Lowest level of a quantum-well structure with 200 meV barriers

In this cross-section the outer rectangles reach to infinity. The inner columns are 5, 8 and 6 nm wide, and the inner rows, from the top, 5 and 3 nm high.

  1    2    3   [4]   5
  6   [7]  [8]  [9] [10]
 11   12  [13] [14] [15]
 16   17  [18]  19   20

Brackets mark the well material, with V = 0 and effective mass m = 0.2. Elsewhere V = 200 meV and m = 0.22. Bound the lowest level E of −∇·c∇ + V in the plane, where c = (38.1/m) meV·nm², and its binding energy below the continuum of the quantum wells. Then bound the probabilities of some well-occupied rectangles.

Bounds, including those on the binding energy and probabilities, are rounded outwards (lower ones down, upper ones up). Gaps, binding energies and the probabilities' ranges come from the printed bounds.

In meV and nm, c = 190.5 in the well and 173.2 outside. Motion along any one column or row costs at least that line's one-dimensional lowest level ε.

line | well widths | ε ≥
column 1, 6, 11, 16 | no well | 200
column 2, 7, 12, 17 | 5 nm | 37.2
column 3, 8, 13, 18 | unbounded | 0
column 4, 9, 14, 19 | unbounded | 0
column 5, 10, 15, 20 | 8 nm | 18.5
row 1, 2, 3, 4, 5 | 6 nm | 28.7
row 6, 7, 8, 9, 10 | unbounded | 0
row 11, 12, 13, 14, 15 | unbounded | 0
row 16, 17, 18, 19, 20 | 8 nm | 18.5

The outermost lines put the continuum's edge between 18.5274 and 18.5275. With ε as the potential along the other axis, and the smaller c throughout, the adiabatic bound is E ≥ 4.5 by columns and 8.7 by rows. Hard walls around an 8 nm strip give E ≤ 190.5×π²/64 ≤ 29.4, too high to show binding.

Hersch's method gives each shared border its own number p, and adds p∫ψ² over that border to the energy on one side and −p∫ψ² on the other, which changes nothing in total. Each rectangle then separates into intervals with these Robin coefficients at their ends (c∂ψ/∂n + pψ = 0), and E is at least the lowest rectangle's level. The table gives each interval's two coefficients and its ground state, with rounded constants and coordinates measured within the rectangle, and adds up the exact levels, each rounded down.

rectangle | x ends: ground state | y ends: ground state | level ≥
1 | (open, −158): exp(0.912x) | (−84, open): exp(−0.485y) | 200 − 144.2 − 40.8 = 15.0
2 | (158, 82): sin(0.404x + 0.42) | (−192, open): exp(−1.11y) | 200 + 28.2 − 212.9 = 15.3
3 | (−82, −108): cosh(0.624x − 0.99) | (−142, open): exp(−0.820y) | 200 − 67.5 − 116.5 = 16.0
4 | (108, 118): sin(0.347(6−x) + 0.51) | (−40, open): exp(−0.210y) | 22.9 − 8.4 = 14.5
5 | (−118, open): exp(−0.681x) | (−134, open): exp(−0.774y) | 200 − 80.5 − 103.7 = 15.8
6 | (open, −192): exp(1.11x) | (164, 84): sin(0.407y + 0.41) | 200 − 212.9 + 28.7 = 15.8
7 | (192, −58): sinh(0.285x + 0.29) | (82, 192): sin(0.402(5−y) + 0.38) | −15.6 + 30.8 = 15.2
8 | (58, −8): sin(0.107x + 0.34) | (2, 142): sin(0.256(5−y) + 0.33) | 2.1 + 12.4 = 14.5
9 | (8, 24): cos(0.157x − 0.26) | (18, 40): cos(0.228y − 0.39) | 4.6 + 9.8 = 14.4
10 | (−24, open): exp(−0.126x) | (22, 134): sin(0.305(5−y) + 0.41) | −3.1 + 17.6 = 14.5
11 | (open, −66): exp(0.381x) | (20, −164): cosh(0.952y + 0.12) | 200 − 25.2 − 157.0 = 17.8
12 | (66, −154): cosh(0.889x + 0.46) | (8, −82): cosh(0.512y + 0.091) | 200 − 137.0 − 45.4 = 17.6
13 | (154, 18): sin(0.215x + 0.26) | (22, −2): cos(0.175y − 0.58) | 8.8 + 5.8 = 14.6
14 | (−18, 20): sinh(0.0895(6−x) + 1.3) | (134, −18): sin(0.288y + 0.39) | −1.6 + 15.8 = 14.2
15 | (−20, open): exp(−0.105x) | (178, −22): sin(0.297y + 0.31) | −2.1 + 16.8 = 14.7
16 | (open, −178): exp(1.03x) | (open, −20): exp(0.115y) | 200 − 183.0 − 2.4 = 14.6
17 | (178, −178): exp(1.03x) | (open, −8): exp(0.0462y) | 200 − 183.0 − 0.4 = 16.6
18 | (178, 118): sin(0.298x + 0.31) | (open, −22): exp(0.115y) | 16.9 − 2.6 = 14.3
19 | (−118, 0): cosh(0.682(6−x)) | (open, −134): exp(0.774y) | 200 − 80.5 − 103.7 = 15.8
20 | (0, open): 1 | (open, −178): exp(1.03y) | 200 − 183.0 = 17.0

Hence E ≥ 14.2, set by rectangle 14. Subdividing tightens this. Each row below uses the optimal p on its grid for the lower bound, and Rayleigh–Ritz with piecewise biquadratic functions for the upper one. Those end in exponential tails.

parts per inner side | per open side | numbers p | lower | upper | gap/binding | time
1 | 1 | 31 | 14.59 | 18.05 | 118% | 9 ms
2 | 2 | 142 | 15.23 | 15.74 | 17% | 30 ms
4 | 4 | 604 | 15.47 | 15.61 | 4.8% | 80 ms
8 | 8 | 2488 | 15.556 | 15.590 | 1.2% | 0.5 s
16 | 17 | 10676 | 15.5799 | 15.5882 | 0.28% | 4.8 s

It binds by 2.9392 to 2.9476 meV (the table divides by the first), where the adiabatic bound allows 9.9 and the certificate 4.4.

Add a potential ±v where the ground state has probability P. As a trial state it gives E(±v) ≤ E ± vP, so with E ≤ 15.5882, Hersch's lower bounds on E(+v) and E(−v) confine P.

place | v | E(+v) ≥ | E(−v) ≥ | proved range of P | best trial state
9 | 2 | 15.9815 | 15.0779 | 19.6% to 25.6% | 22.6%
8 | 2 | 15.9093 | 15.1611 | 16.0% to 21.4% | 18.7%
18 | 1 | 15.6964 | 15.3843 | 10.8% to 20.4% | 15.4%
13 | 2 | 15.8421 | 15.2406 | 12.6% to 17.4% | 15.0%
the barrier | 5 | 15.6360 | 15.4750 | 0.9% to 2.3% | 1.6%